A donor in a flat parabolic dot and a perpendicular magnetic field

The confinement has ω_x = 0.5 and ω_y = 1, and B = 3 lies along z. In effective atomic units and without spin, H = ½(p + A)² + 0.125x² + ½y² − 1/r, with A = (−2y, x). Enclose E, the lowest level with even parity under (x, y) → (−x, −y), in the 2D continuum.

Bounds, including intermediate ones, are rounded outwards (lower ones down, upper ones up), and each ε up to which W ≥ 0 is proved is rounded down. Gaps and percentages come from the printed numbers.

Expanded, H = H₀ − 1/r with H₀ = ½p² + 0.625x² + 2.5y² + x p_y − 2y p_x. Its normal modes have Ω⁴ − 10.25Ω² + 0.25 = 0, or Ω = 0.1564 and 3.198. So its spectrum in the sector starts at E₀ ≈ 1.677.

By the diamagnetic inequality, 0.475(p + A)² − 1/r ≥ −2/0.95. The rest of H is at least 0.183, so E ≥ −1.923. Giving 0.095p² to the attraction puts its level n = 1/2 at −2/0.19. Then H₀ − 0.095p² has Ω⁴ − 9.0625Ω² + 0.000625 = 0, or Ω = 0.008305 and 3.010, so it's at least 1.509. Together, E ≥ −9.018. From above, the trial function e^(−λr) with n, m = 1/2, 0 has ⟨H⟩ = 0.5λ² − 2λ + (75/32)/λ², and λ = 2.4 gives E ≤ −1.513.

To prove E ≥ ε, show that H − ε has no negative eigenvalue. For a share t of the kinetic energy, write H − ε = [t(p² + λ²)/2 − 1/r] + W. The bracket is diagonal in the Sturmians, which are Coulomb functions with the common exponent λ and ⟨1/r⟩ = 1. Its entries are tλn − 1, with n = radial nodes + |m| + ½, so only the first few are negative. If W ≥ 0, then W ≥ WP(PWP)⁻¹PW for any projector P (Aronszajn), and with P on a few Sturmians that leaves a finite matrix. For one function φ, with w = ⟨s, Wφ⟩ on each Sturmian s, the determinant changes sign, so that one negative eigenvalue is lifted, if ⟨φ, Wφ⟩ + Σw²/(tλn − 1) < 0. Sturmians left out of a table have w = 0.

Take t = 0.2, λ = 6 and ε = −2.59. Then H₀ − 0.1p² has Ω⁴ − 9Ω² = 0, or Ω = 0 and 3, so it's at least 1.5000. That is at least ε + tλ²/2 = 1.01, so W ≥ 0. For the single Sturmian φ with n, m = 1/2, 0,
  Wφ = [2.4/r − 15.41 + 0.625x² + 2.5y² + x p_y − 2y p_x]φ.
The table has each operator's element between s and φ at λ = 1. By scaling, w is their sum with the weights −15.41/6 ≈ −2.56833, 0.625/6³ ≈ 0.00289352, 2.5/6³ ≈ 0.0115741, 1/6 ≈ 0.166667 and −2/6 ≈ −0.333333, plus 2.4 for s = φ.
s (n, m) | overlap | x² | y² | x p_y | y p_x | w | tλn − 1 | w²/(tλn − 1)
1/2, 0 | 1/2 | 3/8 | 3/8 | 0 | 0 | 1.1213 | −0.4 | −3.1433
3/2, 0 | −1/2 | −9/8 | −9/8 | 0 | 0 | 1.2679 | 0.8 | 2.0095
5/2, 0 | 0 | 9/8 | 9/8 | 0 | 0 | 0.016276 | 2 | 1.32e-4
5/2, 2 | 0 | 5√6/16 | −5√6/16 | √6/8 | √6/8 | −0.057676 | 2 | 0.00166
5/2, −2 | 0 | 5√6/16 | −5√6/16 | −√6/8 | −√6/8 | 0.044386 | 2 | 9.85e-4
7/2, 0 | 0 | −3/8 | −3/8 | 0 | 0 | −0.0054254 | 3.2 | 9.20e-6
7/2, 2 | 0 | −√30/16 | √30/16 | 0 | 0 | 0.0029716 | 3.2 | 2.76e-6
7/2, −2 | 0 | −√30/16 | √30/16 | 0 | 0 | 0.0029716 | 3.2 | 2.76e-6
The last column and ⟨φ, Wφ⟩ = 1.1213 add up to −0.0097 < 0. That lifts the bracket's only negative entry, so E ≥ −2.59.

A mixture φ = Σ c·s does better, at t = 0.17, λ = 6 and ε = −1.65. Then H₀ − 0.085p² has Ω⁴ − 9.1875Ω² + 0.005625 = 0, or Ω = 0.02474 and 3.031, so it's at least 1.5278. That covers ε + tλ²/2 = 1.41. With ⟨X⟩ for ⟨s, Xφ⟩ at λ = 6,
  w = ⟨s, Wφ⟩ = 4.98·n·c − 16.35⟨1⟩ + 0.625⟨x²⟩ + 2.5⟨y²⟩ + ⟨x p_y⟩ − 2⟨y p_x⟩.
s (n, m) | c | ⟨1⟩ | ⟨x²⟩ | ⟨y²⟩ | ⟨x p_y⟩ | ⟨y p_x⟩ | w | tλn − 1 | w²/(tλn − 1)
1/2, 0 | 15 | 1.66667 | 0.0572917 | 0.0572917 | 0 | 0 | 10.279 | −0.49 | −215.63
3/2, 0 | −5 | −2.66667 | −0.227431 | −0.227431 | 0 | 0 | 5.5393 | 0.53 | 57.894
5/2, 0 | 1 | 1.2500 | 0.35590 | 0.35590 | 0 | 0 | −6.8753 | 1.55 | 30.497
5/2, 2 | 0 | 0 | 0.17719 | −0.17719 | 1.2758 | 1.2758 | −1.6080 | 1.55 | 1.6682
5/2, −2 | 0 | 0 | 0.177191 | −0.177191 | −1.27578 | −1.27578 | 0.94355 | 1.55 | 0.574
7/2, 0 | 0 | −0.25000 | −0.27604 | −0.27604 | 0 | 0 | 3.2249 | 2.57 | 4.0467
7/2, 2 | 0 | 0 | −0.17433 | 0.17433 | −0.79876 | −0.79876 | 1.1256 | 2.57 | 0.493
7/2, −2 | 0 | 0 | −0.17433 | 0.17433 | 0.79876 | 0.79876 | −0.47189 | 2.57 | 0.0866
9/2, 0 | 0 | 0 | 0.10764 | 0.10764 | 0 | 0 | 0.33638 | 3.59 | 0.0315
9/2, 2 | 0 | 0 | 0.074116 | −0.074116 | 0.19764 | 0.19764 | −0.33661 | 3.59 | 0.0316
9/2, −2 | 0 | 0 | 0.0741159 | −0.0741159 | −0.197642 | −0.197642 | 0.058675 | 3.59 | 9.59e-4
11/2, 0 | 0 | 0 | −0.017361 | −0.017361 | 0 | 0 | −0.054253 | 4.61 | 6.38e-4
11/2, 2 | 0 | 0 | −0.012579 | 0.012579 | 0 | 0 | 0.023586 | 4.61 | 1.21e-4
11/2, −2 | 0 | 0 | −0.012579 | 0.012579 | 0 | 0 | 0.023586 | 4.61 | 1.21e-4
Here Σ cw = 119.6 and the last column sums to −120.3. Their total is negative, so E ≥ −1.65.

Now P takes all Sturmians with n ≤ N. The upper bound is Rayleigh–Ritz's in the same shells, with its own λ, and both are checked in interval arithmetic.
N | functions | λ | t | lower | upper | gap/binding | seconds, given λ
1/2 | 1 | 6.5 | 0.19 | −2.51 | −1.513 | 0.31 | 0.02
3/2 | 2 | 6 | 0.179 | −1.71 | −1.548 | 0.050 | 0.03
5/2 | 5 | 6 | 0.1738 | −1.606 | −1.5849 | 0.0065 | 0.04
9/2 | 13 | 6 | 0.173 | −1.59027 | −1.58929 | 3.0e-4 | 0.04
13/2 | 25 | 6 | 0.173 | −1.589615 | −1.589543 | 2.2e-5 | 0.06
19/2 | 50 | 5 | 0.19 | −1.58955500 | −1.58955438 | 1.9e-7 | 0.03
With E₀ ≈ 1.677050983, the binding energy obeys 3.26660536 ≤ E₀ − E ≤ 3.26660599, and relative gaps use its lower end. The earlier lower bounds fall short of the best upper one by 10% (diamagnetic inequality), 227% (shared kinetic energy), 31% (one-function projection) and 1.9% (mixture). For a host like GaAs (mass 0.067, permittivity 12.5) the energy unit is 11.7 meV, so this level lies about 38.2 meV below E₀ at 20.3 T.

Perturbation theory from −2 adds 75/128 at first order, and −0.3791 (|m| = 0) and −0.1198 (|m| = 2) at second order. Its total, −1.913, is below the best lower bound by 9.9% of the binding energy.

Keeping only the lowest angular momenta, at N = 13/2 and the same λ, with t searched afresh:
max abs(m) | its weight in ψ at N = 19/2 (uncertified) | lower | upper
0 | 0.99589 | −1.604 | −1.559
2 | 0.00408 | −1.58984 | −1.58916
4 | 2.8e-5 | −1.589619 | −1.589537

At N = 13/2 and λ = 6, a small t leaves more Sturmians with tλn < 1, and a large t makes W ≥ 0 fail sooner:
t | 1/(tλ) | W ≥ 0 is proved up to ε = | lower
0.02 | 8.33 | 1.300 | none found
0.04 | 4.17 | 0.923 | −1.5909
0.1 | 1.67 | −0.210 | −1.58983
0.173 | 0.963 | −1.589 | −1.589615
0.18 | 0.926 | −1.722 | −1.722

The best Ritz function's moments (uncertified), with the first trial's in brackets, are ⟨1/r⟩ ≈ 4.56 (4.80), ⟨x²⟩ ≈ 0.123 (0.130), ⟨y²⟩ ≈ 0.117 (0.130) and ⟨L_z⟩ ≈ 0.00298 (0).

Other levels, bounded the same way:
sector | level | lower | upper | level − E ≥ | ≤
odd m | 1 | 0.6460 | 0.6461 | 2.2355 | 2.2357

Varying B:
B | E₀ | binding at least | at most
1.05 | 0.9155 | 2.7676 | 2.7677
2.1 | 1.290 | 3.0252 | 3.0253
3 | 1.677 | 3.2666 | 3.2667
4.2 | 2.230 | 3.5790 | 3.5794